The π population of C4 in NH₂CHCHCHCH₂ from density matrices under an energy cap

C₄H₇N is the planar all-trans zigzag NH₂–CH–CH–CH–CH₂, numbered 1 to 5 in that order. Its chain bonds lie in the yz plane at ±30° to +y, with the even atoms towards +z, and all its angles are 120°. It has N1–C2 = 1.37, C2–C3 = 1.36, C3–C4 = 1.45, C4–C5 = 1.35, N–H = 1.01 and C–H = 1.09 Å. Ĥ is the Coulomb Hamiltonian of 6 π electrons (32 more are frozen) in 5 orbitals: π₁² π₂² π₃² of Hartree–Fock (RHF) in cc-pVDZ, and the 2 virtual π combinations closest to the STO-3G space. Its rounded integrals define a finite-basis problem, not the continuum one. Energies are in mEh, with totals counted from E(RHF) = −209.964 Eh. The Fock levels are π₁ −503 (54% on N1), π₂ −397 (37% on C4), π₃ −260 (29% each on C3 and C5), π₄ 246 (35% on C2) and π₅ 403 (33% on C4). Percentages are uncertified weights of orbitals on atoms and, below, of vectors in excitations i → a of the RHF determinant (only the largest are listed).

ψ is the lowest of 50 ¹A′ states (in Cs), and A is the π population of C4, the number of electrons in its atomic orbital. Operators are projected on these states. Atomic orbitals are the valence STO-3G functions, projected on the active orbitals and Löwdin-orthogonalized. Enclose ⟨A⟩ in ψ by semidefinite programs over the 190 elements of the one- and two-electron density matrices, given the electron number N, the spin S and an upper bound U on the energy. Bounds are rounded outwards. Widths are taken from the printed bounds; other table entries, intermediate steps and diagnostics use unrounded values.

The one-electron matrix of A has the rounded eigenvalues 0 (×4), 1. Filling the unrounded ones from either end with 3 pairs gives A₋ = 0 ≤ A ≤ A₊ = 2. Shell by shell, RHF gives 2×0.0308 (π₁) + 2×0.3747 (π₂) + 2×0.0701 (π₃) ≈ 0.951. Every state has ⟨O†O⟩ ≥ 0 for O ~ aa (D), a†a† (Q) and a†a (G), and ⟨O†O + OO†⟩ ≥ 0 for aaa (T1) and a†aa (T2). For O ~ a†a that keep its spin and spatial symmetry, the eigenstate ψ also obeys 10 Brillouin equations ⟨[Ĥ, O]⟩ = 0 (B) and, being the lowest, stability, ⟨[O†, [Ĥ, O]]⟩ ≥ 0 (St). So ⟨A⟩ lies between the extremes of A over all density matrices that pass these tests and have ⟨Ĥ⟩ ≤ U; no gap is needed. With U = −47.08, from full CI, verified dual solutions give these intervals, whose widths are in units of 0.0158, the distance from RHF's 0.9512 to the uncertified true 0.9670:
conditions | largest block | seconds | energy ≥ | ⟨A⟩ | width
D and occupations ≤ 2 | 15 | 0.099 | −1348 | [A₋, A₊] | 130
DQ | 15 | 0.098 | −66 | [0.75, 1.19] | 28
DQG | 25 | 0.16 | −48.8 | [0.90, 1.04] | 8.9
DQG + B | 25 | 0.20 | −48.8 | [0.960, 0.978] | 1.1
DQG + T1 + T2 | 125 | 1.9 | −47.090 | [0.9623, 0.9717] | 0.59
DQG + T1 + T2 + B | 125 | 2.1 | −47.090 | [0.9664, 0.9677] | 0.082

B removes 87% of the DQG width. It cannot raise the energy bound, since the relaxed set is closed under orbital rotations. T1 and T2 take the distance from that bound to U from 1.72 to 0.01, for which a square-root law predicts a width of 0.14×√(0.01/1.72) ≈ 0.011; it is 0.0094. Keeping occupations between 0 and 2, DQG + B gives [0.957, 0.985] without D, [0.945, 1.007] without Q and [0.940, 1.018] without G.

On states of this N and S, with the squares O†O sorted by O's spin, the DQG certificates read, with rounded multipliers, A − 0.90 ⪰ 0.0195(U − Ĥ) + squares, whose mean in ψ includes 39% from singlet Q, 24% from singlet G and 18% from triplet G; and 1.04 − A ⪰ 0.0194(U − Ĥ) + squares, whose mean in ψ includes 47% from singlet Q, 21% from singlet G and 15% from singlet D. DQG's extreme one-electron density matrices (uncertified) differ most in:
element | of A | at the minimum | in ψ | at the maximum
π₂–π₅ | 0.351 | −0.037 | 0.009 | 0.055
π₂–π₄ | 0.27 | −0.035 | −0.005 | 0.041
π₃–π₅ | 0.152 | −0.024 | −0.001 | 0.008
π₃–π₄ | 0.117 | 0.014 | 0.037 | 0.046
The minimum has |⟨[Ĥ, O]⟩| = 68 for the rotation of π₂ into π₅, and a violated doublet T2 condition, led by a†(π₃) a(π₂) a(π₄). The maximum has |⟨[Ĥ, O]⟩| = 69 for the rotation of π₂ into π₅, and a violated doublet T2 condition, led by a†(π₃) a(π₂) a(π₄).

Looser caps give these intervals, beside the extremes over genuine states under the same cap:
cap U | all ¹A′ states (uncertified) | DQG | DQG + B | DQG + B + St
none | – | [A₋, A₊] | [0.11, 2.00] | [0.52, 1.61]
0 (RHF) | [0.61, 1.32] | [0.61, 1.33] | [0.89, 1.06] | [0.89, 1.06]
−45.6 (CISD) | [0.90, 1.03] | [0.87, 1.06] | [0.957, 0.982] | [0.957, 0.982]
−47.08 (full CI) | [0.9625, 0.9715] | [0.90, 1.04] | [0.960, 0.978] | [0.960, 0.978]

Under the RHF and CISD caps, DQG + B gives a narrower interval than perfect knowledge of which density matrices belong to states would. With no cap, B and St leave 55% of DQG's interval, and B alone 94%. The RHF value, 0.95121, is first excluded by DQG + B, and DQG + T1 + T2 + B proves that correlation in this space raises ⟨A⟩ by 0.0151 to 0.0165.